Euler–Rayleigh sums for a finite-range well in three dimensions

(a) A particle in three dimensions has H = p² − λv, with ħ = 1, v = (1 − 2r²)² for r < 1 and v = 0 beyond. Enclose the coupling λ₁ above which it has a negative level. Also bound the next such coupling λ₂ with the same symmetry.
(b) Enclose the coupling λ₁ above which it has a negative level with angular momentum ℓ = 1. The rest is as in (a).

Bounds are rounded outwards (lower ones down, upper ones up). Gaps and percentages come from the rounded numbers as printed.

(a) The lowest state f is radial. Here ∇²f = f″ + 2f′/r, with weight r². At zero energy f ∝ 1/r outside, so f′(1) = −f(1). The regular solution of −∇²f = λvf is Σ(−λ)ᵏfₖ, with f₀ = 1, and each rⁿ in vfₖ puts rⁿ⁺²/((n + 2)(n + 3)) into fₖ₊₁. With cₖ = fₖ(1) + fₖ′(1), Σ(−λ)ᵏcₖ is entire of order ½ and equals Π(1 − λ/λⱼ). Newton's identities give sₖ = Σλⱼ⁻ᵏ, and sₖ^(−1/k) < λ₁ < sₖ₋₁/sₖ.

Order 1:
  f₁ = r²/6 − r⁴/5 + 2r⁶/21
  c₁ = 1/2 − 1 + 2/3 = 1/6
  s₁ = c₁ = 1/6
so λ₁ ≥ 6.

Order 2:
  f₂ = r⁴/120 − 13r⁶/630 + 41r⁸/1890 − 62r¹⁰/5775 + 2r¹²/819
  c₂ = 1/24 − 13/90 + 41/210 − 62/525 + 2/63 = 11/1800
  s₂ = c₁s₁ − 2c₂ = 1/36 − 11/900 = 7/450
so λ₁ ≥ 8.01 and λ₁ ≤ 10.72.

Order 3:
  f₃ = r⁶/5040 − 17r⁸/22680 + 13r¹⁰/10395 − 4679r¹²/4054050 + 44648r¹⁴/70945875 − 106r¹⁶/546975 + 4r¹⁸/140049
  c₃ = 1/720 − 17/2520 + 13/945 − 4679/311850 + 44648/4729725 − 106/32175 + 4/7371 = 18961/227026800
  s₃ = c₁s₂ − c₂s₁ + 3c₃ = 7/2700 − 11/10800 + 18961/75675600 = 1726/945945
so λ₁ ≥ 8.183 and λ₁ ≤ 8.526.

So 8.183 ≤ λ₁ ≤ 8.526, a gap of 4.2% of λ₁ itself. Numerically (uncertified) λ₁ ≈ 8.2091. On the same scale the lower bounds 6.000, 8.010 and 8.183 miss it by 27%, 2.4% and 0.32%, and the upper bounds 10.720 and 8.526 by 31% and 3.9%.

Removing the first term from s₂, which works best, gives λ₂ ≥ (7/450 − 1/8.526²)^(−1/2) ≥ 23.5, against about 39.2 (uncertified).

(b) Writing ψ = rYf(r), with Y a spherical harmonic, makes f a radial function in 5 dimensions, with ∇²f = f″ + 4f′/r and weight r⁴. At zero energy f ∝ 1/r³ outside, so f′(1) = −3f(1). The regular solution of −∇²f = λvf is Σ(−λ)ᵏfₖ, with f₀ = 1, and each rⁿ in vfₖ puts rⁿ⁺²/((n + 2)(n + 5)) into fₖ₊₁. With cₖ = fₖ(1) + fₖ′(1)/3, Σ(−λ)ᵏcₖ is entire of order ½ and equals Π(1 − λ/λⱼ).

Order 1:
  f₁ = r²/10 − r⁴/7 + 2r⁶/27
  c₁ = 1/6 − 1/3 + 2/9 = 1/18
  s₁ = c₁ = 1/18
so λ₁ ≥ 18.

Order 2:
  f₂ = r⁴/280 − 19r⁶/1890 + 247r⁸/20790 − 82r¹⁰/12285 + 2r¹²/1215
  c₂ = 1/120 − 19/630 + 247/5670 − 82/2835 + 2/243 = 71/68040
  s₂ = c₁s₁ − 2c₂ = 1/324 − 71/34020 = 17/17010
so λ₁ ≥ 31.6 and λ₁ ≤ 55.6.

Order 3:
  f₃ = r⁶/15120 − 23r⁸/83160 + 23r¹⁰/45045 − 6379r¹²/12162150 + 46136r¹⁴/144729585 − 46r¹⁶/420147 + 4r¹⁸/229635
  c₃ = 1/5040 − 23/22680 + 23/10395 − 6379/2432430 + 46136/25540515 − 46/66339 + 4/32805 = 3121/334348560
  s₃ = c₁s₂ − c₂s₁ + 3c₃ = 17/306180 − 71/1224720 + 3121/111449520 = 178/6965595
so λ₁ ≥ 33.95 and λ₁ ≤ 39.11.

So 33.95 ≤ λ₁ ≤ 39.11, a gap of 15% of λ₁ itself. Numerically (uncertified) λ₁ ≈ 34.822. On the same scale the lower bounds 18.00, 31.60 and 33.95 miss it by 48%, 9.3% and 2.5%, and the upper bounds 55.60 and 39.11 by 60% and 12%.

Removing the first term from s₂, which works best, gives λ₂ ≥ (17/17010 − 1/39.11²)^(−1/2) ≥ 53.7, against about 82.6 (uncertified).